Chiral Rabi model with a Kerr term: bounds on ⟨b†b⟩

A doublet (σz = ±1, σ₊ = σ₋† = |↑⟩⟨↓|) couples to untruncated oscillators a and b. In units of a's quantum,
H = a†a + 1.25b†b + 2.5σz + 0.2a†²a² + 0.6(aσ₊ + a†σ₋) + 0.6(b†σ₊ + bσ₋).
Enclose ⟨b†b⟩ in the lowest of the states that H connects to |0,0,↓⟩ (no quanta in a, none in b).

Bounds are rounded outwards (lower ones down, upper ones up), and pivots are rounded down. Widths come from the printed numbers.

aσ₊ annihilates |0,0,↓⟩, and b†σ₊ and a†σ₋ alternately generate |0,0,↓⟩, |0,1,↑⟩, |1,1,↓⟩, |1,2,↑⟩, |2,2,↓⟩, …. In this chain d(n) = ⟨n|H|n⟩ and β(n) = ⟨n−1|H|n⟩², counting sites from 0.
|j,j,↓⟩: d(2j) = j + 1.25j − 2.5 + 0.2j(j−1) = 0.2j² + 2.05j − 2.5, β(2j) = 0.36j.
|j,j+1,↑⟩: d(2j+1) = j + 1.25(j+1) + 2.5 + 0.2j(j−1) = 0.2j² + 2.05j + 3.75, β(2j+1) = 0.36(j+1).
Thus d = −2.5, 3.75, −0.25, 6, 2.4, 8.65, 5.45, 11.7, … and β = 0, 0.36, 0.36, 0.72, 0.72, 1.08, 1.08, 1.44, ….

The lowest state is a trial state for H + εb†b, whose lowest level therefore obeys E(ε) ≤ E(0) + ε⟨b†b⟩. So E(0) is needed from above, and E(±ε) from below. The state ψ = (100, −10, 3) has Σψ² = 10109 and Σdψ² = −25000 + 375 − 2.25 = −24627.25, and the links subtract 2(1000√0.36 + 30√0.36) ≥ 1236, so ⟨H⟩ ≤ (−24627.25 − 1236)/10109 ≤ −2.5584. Its own value of b†b, (100 + 9)/10109 ≈ 0.0108, is no bound.

For ε = 0.05, d(2j) = 0.2j² + 2.1j − 2.5 and d(2j+1) = 0.2j² + 2.1j + 3.8. For any weight q > 0, a link can lower the energy by at most qψ(n)² + (β/q)ψ(n−1)², by a completed square. So H ≥ diag R, with R(n) = d(n) − q(n) − β(n+1)/q(n+1) and q(0) = 0. The weights q(2j) = 2j and q(2j+1) = 2(j+1) give
R(2j) = 0.2j² + 2.1j − 2.5 − 2j − 0.18 = 0.2j² + 0.1j − 2.68,
R(2j+1) = 0.2j² + 2.1j + 3.8 − 2(j+1) − 0.18 = 0.2j² + 0.1j + 1.62.
Beyond site 3, R(n) ≥ R(4) = −1.68 ≥ x = −2.5582, so there the pivots of H − x, eliminated inwards by p(n) = d(n) − x − β(n+1)/p(n+1), are at least q(n). From q(4) = 4, rounding down:
p(3): 8.6582 − 0.72/4 → 8.4782
p(2): 2.3582 − 0.72/8.4782 → 2.2732
p(1): 6.3582 − 0.36/2.2732 → 6.1998
p(0): 0.0582 − 0.36/6.1998 → 0.0001
All are positive, so E(0.05) ≥ −2.5582.

For ε = −0.05, d(2j) = 0.2j² + 2j − 2.5 and d(2j+1) = 0.2j² + 2j + 3.7. The same q gives R(2j) = 0.2j² − 2.68 and R(2j+1) = 0.2j² + 1.52. Beyond site 3, R(n) ≥ R(4) = −1.88 ≥ x = −2.5592, and from q(4) = 4:
p(3): 8.4592 − 0.72/4 → 8.2792
p(2): 2.2592 − 0.72/8.2792 → 2.1722
p(1): 6.2592 − 0.36/2.1722 → 6.0934
p(0): 0.0592 − 0.36/6.0934 → 0.0001
So E(−0.05) ≥ −2.5592.

Hence ⟨b†b⟩ ≥ (−2.5582 + 2.5584)/0.05 = 0.004 and ⟨b†b⟩ ≤ (−2.5584 + 2.5592)/0.05 = 0.016. With more digits in the energies, and ⟨b†b⟩ ≈ 0.0101 as the scale:
last site kept | ε | lower | upper | width/⟨b†b⟩
1 | ±0.1 | −0.008 | 0.027 | 3.5
1 | ±0.01 | −0.16 | 0.18 | 34
1 | ±0.001 | −1.66 | 1.68 | 331
3 | ±0.1 | 0.00992 | 0.01036 | 0.044
3 | ±0.01 | 0.00998 | 0.01028 | 0.030
3 | ±0.001 | 0.0088 | 0.0114 | 0.26
5 | ±0.1 | 0.00993 | 0.01035 | 0.042
5 | ±0.01 | 0.010113 | 0.010155 | 0.0042
5 | ±0.001 | 0.0101312 | 0.0101362 | 5.0e-4

The curvature −E″(0) ≈ 0.0041 adds about 0.0041|ε| to the width at small ε, while errors in the energies are divided by |ε|. From the row with last site 5 and ε = ±0.001, 0.0101312 ≤ ⟨b†b⟩ ≤ 0.0101362.